Free energy of the Ising ferromagnet in a field on the bilayer trellis lattice

The infinite bilayer trellis lattice has sites A, B, C and D in each cell (x,y). The bonds are A–A(1,0), A–B, A–C, A–C(−1,0), A–C(0,−1), B–B(1,0), B–D, B–D(−1,0), B–D(0,−1), C–C(1,0), C–D, D–D(1,0) and their translates, where a bare letter means cell 0. Each site has a spin + or −, and δᵢⱼ is 1 for equal spins and 0 otherwise, while uᵢ is 1 for + and 0 for −. The Boltzmann weight has a factor (5/4)^δᵢⱼ for each bond and (4/3)^uᵢ for each site. Up to a shift of the energy's zero, that is H = −ΣJσᵢσⱼ − hΣσᵢ with βJ = 0.112 and βh = 0.144. Z sums these weights on a box of N sites with free boundaries. Bound p = lim (ln Z)/N, which is −βf per site.

Bounds are rounded outwards (lower ones down, upper ones up). Gaps and percentages come from the printed numbers.

Give the states +, − independent probabilities (7/10, 3/10) on every site. By Gibbs–Bogoliubov, p is at least any state's entropy plus its mean log weight, here 0.6109 + (87/50) ln(5/4) + (7/10) ln(4/3), so p ≥ 1.2005.

Order the sites by y, then x, then letter, and write the weight as a product of one factor W per site, which depends on that site and on a few earlier ones, its shield. Summing over the last site turns its W into a number R(shield), and so on backwards, so each site multiplies Z by between min R and max R. Moving a positive factor from some sites in one W to their translates in another leaves p unchanged, and can make R more even. Each site is numbered 0, and its shield 1, 2, … is the first k of its list, but always includes those before the semicolon, with which it interacts.
A: C(−1,0), A(−1,0), C(0,−1); D(−1,0), C(1,−1), B(−1,0), D(0,−1), D(1,−1), C(2,−1)
B: A, D(−1,0), B(−1,0), D(0,−1); D(1,−1), D(2,−1), C(−1,0), C(1,−1), C(2,−1)
C: A, C(−1,0); B, C(1,−1), D(−1,0), C(2,−1), D(1,−1), D(2,−1), C(3,−1)
D: C, B, D(−1,0); D(1,−1), D(2,−1), A, C(1,−1), C(2,−1), D(3,−1)

With nothing moved, only the sites that interact with site 0 matter.
A: W = (5/4)^(δ₀₁ + δ₀₂ + δ₀₃) · (4/3)^u₀, so R(+++) = 125/48 + 1 = 173/48, R(++−) = R(+−+) = R(−++) = 25/12 + 5/4 = 10/3, R(+−−) = R(−+−) = R(−−+) = 5/3 + 25/16 = 155/48, R(−−−) = 4/3 + 125/64 = 631/192.
B: W = (5/4)^(δ₀₁ + δ₀₂ + δ₀₃ + δ₀₄) · (4/3)^u₀, so R(++++) = 625/192 + 1 = 817/192, R(+++−) = R(++−+) = R(+−++) = R(−+++) = 125/48 + 5/4 = 185/48, R(+−−−) = R(−+−−) = R(−−+−) = R(−−−+) = 5/3 + 125/64 = 695/192, R(−−−−) = 4/3 + 625/256 = 2899/768, and otherwise R = 175/48.
C: W = (5/4)^(δ₀₁ + δ₀₂) · (4/3)^u₀, so R(++) = 25/12 + 1 = 37/12, R(+−) = R(−+) = 5/3 + 5/4 = 35/12, R(−−) = 4/3 + 25/16 = 139/48.
D: W = (5/4)^(δ₀₁ + δ₀₂ + δ₀₃) · (4/3)^u₀, so R(+++) = 125/48 + 1 = 173/48, R(++−) = R(+−+) = R(−++) = 25/12 + 5/4 = 10/3, R(+−−) = R(−+−) = R(−−+) = 5/3 + 25/16 = 155/48, R(−−−) = 4/3 + 125/64 = 631/192.
Hence 155/48 × 695/192 × 139/48 × 155/48 ≤ e^(4p) ≤ 173/48 × 817/192 × 37/12 × 173/48, and 1.173 ≤ p ≤ 1.285.

At k = 2, move factors from 2 of A to 0 of A; 1 of A to 0 of C; 3 of A to 0 of C; 1 of C to 0 of A and 2 of C to 0 of C.
A: W = (5/4)^(δ₀₁ + δ₀₂ + δ₀₃) · (4/3)^u₀ · (21/20)^(u₀ − u₁ − u₂ − u₃) · (19/18)^u₀, so R(+++) = 2.493 + 0.864 = 3.357, R(++−) = R(+−+) = R(−++) = 2.094 + 1.134 = 3.228, R(+−−) = R(−+−) = R(−−+) = 1.759 + 1.488 = 3.247, R(−−−) = 1.478 + 1.953 = 3.431.
B: W = (5/4)^(δ₀₁ + δ₀₂ + δ₀₃ + δ₀₄) · (4/3)^u₀, so R(++++) = 625/192 + 1 = 817/192, R(+++−) = R(++−+) = R(+−++) = R(−+++) = 125/48 + 5/4 = 185/48, R(+−−−) = R(−+−−) = R(−−+−) = R(−−−+) = 5/3 + 125/64 = 695/192, R(−−−−) = 4/3 + 625/256 = 2899/768, and otherwise R = 175/48.
C: W = (5/4)^(δ₀₁ + δ₀₂) · (4/3)^u₀ · (21/20)^(2u₀) · (18/19)^(−u₀ + u₁ + u₂), so R(++) = 2.175987 + 0.897507 ≈ 3.073, R(+−) = R(−+) = 1.838 + 1.184 = 3.022, R(−−) = 1.5517 + 1.5625 ≈ 3.114.
D: W = (5/4)^(δ₀₁ + δ₀₂ + δ₀₃) · (4/3)^u₀, so R(+++) = 125/48 + 1 = 173/48, R(++−) = R(+−+) = R(−++) = 25/12 + 5/4 = 10/3, R(+−−) = R(−+−) = R(−−+) = 5/3 + 25/16 = 155/48, R(−−−) = 4/3 + 125/64 = 631/192.
Hence, rounding outwards, 3.228 × 695/192 × 3.021 × 155/48 ≤ e^(4p) ≤ 3.431 × 817/192 × 3.115 × 173/48, and 1.184 ≤ p ≤ 1.275.

Next, arbitrary moved factors are optimized for each side separately, the lower one by a local search. The upper bound is then the Markov entropy decomposition, which replaces the entropy per site by that of a site given its shield. Gaps are relative to Δ = p − 1.1717, the gain over uniformly random states, which is 0.0449 at the midpoint of the best bounds.
k | shield states | p ≥ | p ≤ | gap/Δ | time
2 | 36 | 1.207 | 1.233 | 58% | 0.2 s
3 | 40 | 1.208 | 1.232 | 53% | 0.2 s
4 | 64 | 1.209 | 1.231 | 49% | 0.3 s
5 | 128 | 1.2127 | 1.2218 | 20% | 0.3 s
6 | 256 | 1.2142 | 1.2206 | 14% | 0.5 s
7 | 512 | 1.2157 | 1.2177 | 4.5% | 1 s
8 | 1,024 | 1.21619 | 1.21709 | 2.0% | 3 s
9 | 2,048 | 1.21640 | 1.21677 | 0.82% | 15 s

The Bethe approximation, 1.2152, lies 2.7% of Δ below the best lower bound. At k = 7, the upper bound is 1.285 with nothing moved, 1.2492 with one-site factors, 1.2184 with pairs, 1.2178 with triples and 1.2177 with four-site factors, as with all factors.

The local distribution that attains the k = 9 upper bound has, uncertified, ⟨δᵢⱼ⟩ = 0.607 and ⟨uᵢ⟩ = 0.663, against 0.580 and 0.700 in the product state. With the weight (4/3)^(uᵢ) changed to w^(uᵢ), the bounds on p are these.
w | product state ≥ | k = 7 ≥ | k = 7 ≤
11/10 | 1.078 | 1.0974 | 1.1003
6/5 | 1.131 | 1.1483 | 1.1509
5/4 | 1.157 | 1.1737 | 1.1761
4/3 | 1.200 | 1.2157 | 1.2177
3/2 | 1.284 | 1.2974 | 1.2989
5/3 | 1.365 | 1.3753 | 1.3764
5/2 | 1.701 | 1.70608 | 1.70633